Stability against breakup of ⁹Be p̄ π⁻ π⁻

Four point charges move in continuous three-dimensional space, with H = Σ pᵢ²/2mᵢ + Σᵢ<ⱼ qᵢqⱼ/rᵢⱼ and ħ = 1. Particles 1 to 4 are ⁹Be, p̄, π⁻, π⁻, with charges +4, −1, −1, −1 and masses 79.43, 8.88, 1.321, 1.321 in muon masses, so that energies are in muonic hartree. Only Coulomb forces act, and nothing decays. E is the bottom of the spectrum, at zero total momentum, with identical particles symmetric in space. Labels such as 12 name groups of particles. Is there a bound state, and by how much?

All bounds are rounded outwards (lower ones down, upper ones up). Percentages come from the printed numbers and, except the first trial function's, are rounded down.

By the HVZ theorem the continuum starts at the lowest breakup into two fragments. A trial energy proves binding only against lower bounds on those. A fragment with no attraction counts as 0, and a pair with attraction −g/r and ν = 1/mᵢ + 1/mⱼ has −g²/(2ν). Triples are bounded below by a verified local energy (Barta) or by their pairs. Upper bounds come from Gaussians or from their own breakups. Rounded outwards:
12 (⁹Be p̄): g = 4, ν = 1/79.43 + 1/8.88, energy [−63.897, −63.896]
13 (⁹Be π⁻), 14: g = 4, ν = 1/79.43 + 1/1.321, energy [−10.396, −10.395]
123 (⁹Be p̄ π⁻), 124: [−69.959, −69.844], at least 9.3% below its pair 12
134 (⁹Be π⁻ π⁻): [−17.764, −17.735], at least 70% below its pair 13

The breakups, up to symmetry, are:
fragments | their charges | energy
123 + 4 | +2, −1 | [−69.959, −69.844]
12 + 34 | +3, −2 | [−63.897, −63.896]
134 + 2 | +2, −1 | [−17.764, −17.735]
13 + 24 | +3, −2 | [−10.396, −10.395]
234 + 1 | −3, +4 | 0
The lowest is 123 + 4. If the lowest breakup has oppositely charged fragments, their 1/r tail binds them. Here every breakup is of that type. So the system is bound whatever a trial function gives.

A first trial function is exp(−Σ aᵢⱼrᵢⱼ²), with a₁₂ = 290, a₁₃ = a₁₄ = 3.4 and the rest zero. Its kinetic energy is (3/2)Σaν ≈ (3/2)(290 × 0.1252 + 2 × 3.4 × 0.7696) ≈ 62.3. Each ⟨1/r⟩ is √(8/(πΩ)), where Ω is the pair's resistance in a network of conductances aᵢⱼ: Ω₁₂ = 0.003448, Ω₁₃ = Ω₁₄ = 0.2941, Ω₂₃ = Ω₂₄ = 0.2976, Ω₃₄ = 0.5882. The potential energy is −4 × 27.18 − 8 × 2.943 + 2 × 2.925 + 2.081 ≈ −124.3. The total, about −62.0, is 11% short of −69.959.

Sums of such Gaussians, symmetrized and with every aᵢⱼ locally optimized as a random search adds terms, under a growing cap on their widths, give in ball arithmetic the upper bounds U. Margins are relative, and rounded down.
Gaussians | U | margin below −69.959 | below −69.844 (no proof) | seconds
1 | −62.7 | −10.4% | −10.3% | 0.04
3 | −72.0 | 2.91% | 3.08% | 0.2
8 | −73.2 | 4.63% | 4.80% | 0.7
20 | −73.483 | 5.03% | 5.21% | 2.4
60 | −73.511 | 5.07% | 5.25% | 6.2
200 | −73.512 | 5.07% | 5.25% | 23

U first passes −69.959 with three Gaussians. The system is bound, by at least 3.55. A separate splitting of H into triples gives E ≥ −73.72, so the binding energy is at most 3.88.

In the last trial state (⟨1/r⟩ is rounded so as to raise the energy, and ⟨r⟩ is uncertified):
pairs | qᵢqⱼ | ⟨1/r⟩ | ⟨r⟩ | ⟨r⟩ of the pair alone
12 | −4 | 31.878 | 0.0471 | 0.0470
13, 14 | −4 | 3.5691 | 0.434 | 0.289
23, 24 | +1 | 3.4821 | 0.437 | –
34 | +1 | 2.0775 | 0.652 | –